Cutting a C₉H₉ radical with one pentagon into fragments: lower bounds in the Hubbard model

The molecule is C₉H₉, with the SMILES [CH2]C=C1C=CC(C=C)=C1. Its nine carbons, numbered in that order, have one π orbital each, and the nine bonds are 1–2–…–8, 3–9 and 6–9. The Hamiltonian is H = −t Σ hᵢⱼ + U Σ nᵢ↑nᵢ↓, where hᵢⱼ = Σσ (c†ᵢσ cⱼσ + h.c.) hops along a bond. Here t = 1 and U = 2, so energies are in units of t.

We bound E₀, the lowest energy of this finite lattice model with nine π electrons, using interacting pieces of at most five atoms.

Bounds are rounded outwards (lower ones down, upper ones up), unless marked “about”. Gaps and percentages come from the printed numbers.

From above, the best determinant found gives −6.671 and a Lanczos vector of spin 1/2 over 15,876 determinants gives E₀ ≤ −7.278, with a hopping energy of −10.3. For a lower bound, put xᵢ = nᵢ − 1 and qᵢ = xᵢ²/2. Since Σxᵢ = 0, the on-site terms equal 2Σqᵢ, and any multiple μΣxᵢ can be subtracted. If H is cut into pieces, E₀ is at least the sum of their lowest eigenvalues, each taken over all electron numbers N and spins S (Anderson's bound).

Start with the pentagons with linking pieces. A linking piece is a bond that those rings miss, with its neighbours if that makes at most six. Each term is shared equally among those of the three pieces that contain it. Here μ = 0. Like pieces share a row.

piece | how many | N, S | energy ≥
−(h₁₂ + h₂₃) − (1/2)(h₃₄ + h₃₉) + 2(q₁ + q₂) + q₃ + q₄ + (2/3)q₉ | 2 | 5, 1/2 | −2.683
−(1/2)(h₃₄ + h₃₉ + h₅₆ + h₆₉) − h₄₅ + q₃ + q₄ + q₅ + q₆ + (2/3)q₉ | 1 | 6, 0 | −2.856

So E₀ ≥ −2×2.683 − 2.856 = −8.222. The pieces' ground states disagree: ⟨h₃₉⟩ is 1.21 in {1, 2, 3, 4, 9} but 1.30 in {3, 4, 5, 6, 9} (the symmetry-averaged trial state has 1.16), and ⟨q₄⟩ is 0.094 in {1, 2, 3, 4, 9} but 0.214 in {3, 4, 5, 6, 9} (the trial state has 0.170). Moving a little of a term to the piece where it contributes the higher energy raises the sum.

The next table tunes the shares, then adds a free-electron piece that spans the whole graph (its minimum is −Σ|one-electron levels|), and then lets overlapping pieces trade terms Sᵢ·Sⱼ, xᵢxⱼ and longer hops that cancel in the sum. Each entry has its own tuned μ. A piece that lies inside a larger one is dropped.

pieces | how many | atoms in each | equal | tuned | free piece | trades | gap/hopping energy | seconds
bonds | 9 | 2 | −14.092 | −14.055 | −9.633 | −9.633 | 23% | 0.3
stars (an atom and its neighbours) | 7 | 3–4 | −9.094 | −8.402 | −8.271 | −8.190 | 8.9% | 0.6
connected triples | 11 | 3 | −9.935 | −9.112 | −8.563 | −8.452 | 11% | 0.5
pentagons with linking pieces | 3 | 5 | −8.192 | −7.787 | −7.786 | −7.648 | 3.6% | 0.8
connected sets of four | 15 | 4 | −9.886 | −8.384 | −8.248 | −7.887 | 5.9% | 2.1
bonds with all their neighbours | 7 | 4–5 | −9.268 | −8.297 | −8.150 | −7.630 | 3.4% | 2.3

For the bonds with all their neighbours, the three steps remove 49%, 7% and 26% of the equal shares' gap. Without the free piece, the tuned bonds do worse than simply dropping U, which gives about −11.02.

Here is a whole certificate on the pentagons with linking pieces, with the shares from the column “trades” rounded. Here μ = −0.38. Copies are images under the symmetry (1↔8, 2↔7, 3↔6, 4↔5). A piece's slack is its mean in the symmetry-averaged trial state less its bound.

piece | copies | N, S | energy ≥ | slack
−h₁₂ + 0.04h₁₃ − 0.07h₁₄ − 0.08h₁₉ − 0.99h₂₃ − 0.01(h₂₄ + h₂₉) − 0.3h₃₄ − 0.37h₃₉ + 0.07h₄₉ + 2(q₁ + q₂) + 1.88q₃ + 0.12q₄ + 0.29q₉ + 0.36x₁ + 0.38x₂ + 0.1x₃ + 0.05x₄ + 0.07x₉ + 0.06x₃x₄ + 0.05x₃x₉ − 0.15x₄x₉ − 0.12S₃·S₄ − 0.2S₃·S₉ + 0.06S₄·S₉ | 2 | 6, 0 | −2.121 | 0.084
−0.55(h₃₄ + h₅₆) + 0.01(h₃₅ + h₄₆) − 0.01h₃₆ − 0.44(h₃₉ + h₆₉) − 0.83h₄₅ − 0.05(h₄₉ + h₅₉) + 0.12(q₃ + q₆) + 1.88(q₄ + q₅) + 1.42q₉ + 0.21(x₃ + x₆) + 0.24(x₄ + x₅) + 0.14x₉ − 0.06(x₃x₄ + x₅x₆) − 0.05(x₃x₉ + x₆x₉) + 0.15(x₄x₉ + x₅x₉) + 0.12(S₃·S₄ + S₅·S₆) + 0.2(S₃·S₉ + S₆·S₉) − 0.06(S₄·S₉ + S₅·S₉) | 1 | 5, 1/2 | −2.332 | 0.128
−0.04(h₁₃ + h₆₈) + 0.07(h₁₄ + h₅₈) + 0.08(h₁₉ + h₈₉) − 0.01(h₂₃ + h₃₅ + h₄₆ + h₆₇) + 0.01(h₂₄ + h₂₉ + h₃₆ + h₅₇ + h₇₉) − 0.15(h₃₄ + h₅₆) − 0.19(h₃₉ + h₆₉) − 0.17h₄₅ − 0.02(h₄₉ + h₅₉) + 0.02(x₁ + x₈) + 0.07(x₃ + x₆) + 0.09(x₄ + x₅) + 0.1x₉ | 1 | free | −1.095 | 0.096

So E₀ ≥ −2×2.121 − 2.332 − 1.095 = −7.669. The slacks of all copies add up to 0.392, which is this certificate's gap up to rounding, and 43% of that lies in the piece on {1, 2, 3, 4, 9} and its image. The best entry in the table of all the cuts gives −7.630 ≤ E₀ ≤ −7.278.